Bounds on the spin states of a square of two-orbital ions with 11 electrons

The cluster has eight orbitals and 11 electrons, with model parameters in eV:
- ions A, B, C and D: orbitals a and b at ε = 0, with a raised by 0.3; U = 2.5, J = 0.5
Each atom has Σ εᵢnᵢ + U Σ nᵢ↑nᵢ↓, plus Kanamori's (U − 5J/2)nᵢnⱼ − 2J Sᵢ·Sⱼ + J(c†ᵢ↑c†ᵢ↓cⱼ↓cⱼ↑ + h.c.) for each pair of its orbitals. The hopping −t Σσ (c†ᵢσ cⱼσ + h.c.) has t = 1 for A(a)–B(a), B(a)–C(a), C(a)–D(a) and A(a)–D(a).

E(S) is this finite model's lowest energy with total spin S, measured from 17.2 eV, the rounded minimum without hopping. Which spin is lowest, and how much of the Hilbert space does a proof need?

Bounds are rounded outwards (lower ones down, upper ones up, after a tiny safety margin that can shift even round values). Unless stated otherwise, differences and percentages come from the printed numbers.

Write n(s) for an atom with n electrons and spin s. The atomic multiplets used below are
- A, B, C and D: 1(1/2) at 0; 2(1) at 1.3; 2(0) at 2.217 and 2.3; 3(1/2) at 5.3 and 5.6; 4(0) at 10.6

Sort the states of spin S into classes by the multiplet on each atom, merging classes that differ by a symmetry of the bond pattern. If a state's parts have lengths xₖ, then ⟨H⟩ ≥ Σ fₖxₖ² − 2Σ τₖₗxₖxₗ, where fₖ is class k's atomic energy and τₖₗ, for l < k, is the norm of the hopping between two classes. So this comparison matrix's lowest eigenvalue bounds E(S) from below. H also conserves the parity of the electron count in each of {A(a), B(a), C(a), D(a)}, A(b), B(b), C(b) and D(b), so each parity sector can have its own matrix, and E(S) is at least the least of their bounds. Numerically a lowest state lies in (even, even, even, even, odd) for S = 1/2, (odd, even, odd, even, odd) for S = 3/2 and (odd, odd, odd, even, even) for S = 5/2. There the matrix has 40 classes for S = 1/2, 11 classes for S = 3/2 and two classes for S = 5/2, of which the table lists the main ones. Hopping within a class lowers f by the amount shown.

class | A B C D | f | τ to earlier rows, S = 1/2 | τ to earlier rows, S = 3/2 | τ to earlier rows, S = 5/2 | x² at the bound, S = 1/2 | true weight
1 | 3(1/2) 3(1/2) 3(1/2) 2(1) | 0 | – | no such state | no such state | 0.279 | 0.568
2 | 3(1/2) 3(1/2) 2(1) 3(1/2) | 0.3 | no such state | – | no such state | – | –
3 | 3(1/2) 3(1/2) 3(1/2) 2(1) | 0.3 | no such state | no such state | 1.00 within | – | –
4 | 3(1/2) 3(1/2) 3(1/2) 2(0) | 1 | – | no such state | no such state | 0.053 | 0.012
5 | 3(1/2) 3(1/2) 3(1/2) 2(0) | 1.217 | 1.51 to 1, 0.870 to 4 | no such state | no such state | 0.168 | 0.126
6 | 3(1/2) 3(1/2) 2(0) 3(1/2) | 1.3 | no such state | – | no such state | – | –
7 | 4(0) 2(1) 3(1/2) 2(1) | 1.3 | no such state | 1.87 to 2 | no such state | – | –
8 | 4(0) 3(1/2) 2(1) 2(1) | 1.3 | no such state | no such state | 1.00 to 3, 1.00 within | – | –
9 | 3(1/2) 3(1/2) 3(1/2) 2(0) | 1.517 | no such state | 1.74 to 2, 1.23 to 6 | no such state | – | –
10 | 4(0) 2(1) 3(1/2) 2(0) | 2.217 | 1.51 to 1 | no such state | no such state | 0.064 | 0.082
11 | 4(0) 3(1/2) 2(1) 2(0) | 2.217 | 1.51 to 1 | no such state | no such state | 0.059 | 0.068
12 | 4(0) 2(1) 3(1/2) 2(0) | 2.3 | no such state | 1.22 to 2, 1.41 to 6 | no such state | – | –
13 | 4(0) 3(1/2) 2(0) 2(1) | 2.517 | no such state | 1.38 to 7, 1.41 to 9, 0.615 to 12 | no such state | – | –
14 | 4(0) 3(1/2) 3(1/2) 1(1/2) | 4 | 1.73 to 1, 1.00 to 4 | no such state | no such state | 0.059 | 0.046
the rest | … | … | … | … | … | 0.318 | 0.098

With their entries unrounded, the whole matrices' lowest eigenvalues are at least −4.056, −3.307 and −1.319. Next, keep all states below a cut in f. Alone they give an upper bound. Keeping their coupling to the rest, whose own block is replaced by floors from its comparison matrix, gives a lower bound. For S = 1/2 the cuts keep 104, 432 and 912 of 1008 states. The last row is a verified diagonalization, and the others took 5.1 s in all.

method | E(1/2) | E(3/2) | E(5/2)
classes by charge alone | ≥ −5.347 | ≥ −4.953 | ≥ −3.284
classes by multiplet | ≥ −4.200 | ≥ −3.840 | ≥ −1.815
classes by multiplet and parity | ≥ −4.200 | ≥ −3.840 | ≥ −1.815
cut at 1 eV | [−4.200, −0.699] | [−3.727, −0.832] | [−1.519, −1.099]
cut at 3 eV | [−3.258, −2.170] | [−2.599, −2.168] | [−1.319, −1.318]
cut at 6 eV | [−2.601, −2.579] | [−2.520, −2.519] | [−1.319, −1.318]
all states | [−2.5994, −2.5993] | [−2.5199, −2.5198] | [−1.3181, −1.3180]

For S = 1/2 the multiplet bound in the sector shown misses the last row's upper end by 1.4567 eV, or 56% of |E(1/2)|, which measures the gain from hopping. Making the true state's couplings between classes all negative accounts for 28% of the unrounded slack; that part is interference around loops of classes. The ground state is a doublet, and the quartet is 79.4 to 79.6 meV higher. Given its upper bound, the rows down to the cut at 3 eV already exclude the other spins shown.

With every hopping scaled, the bound by multiplet and parity and a numerical eigenvector give these brackets.

factor | E(1/2) | E(3/2) | E(5/2) | width/|E(1/2)|
0.25 | [−0.350, −0.276] | [−0.292, −0.201] | [−0.00902, −0.00901] | 27%
0.5 | [−1.429, −0.921] | [−1.340, −0.781] | [−0.474, −0.407] | 55%
1.5 | [−7.176, −4.476] | [−6.497, −4.426] | [−3.201, −2.281] | 60%
2 | [−10.219, −6.417] | [−9.207, −6.374] | [−4.601, −3.261] | 59%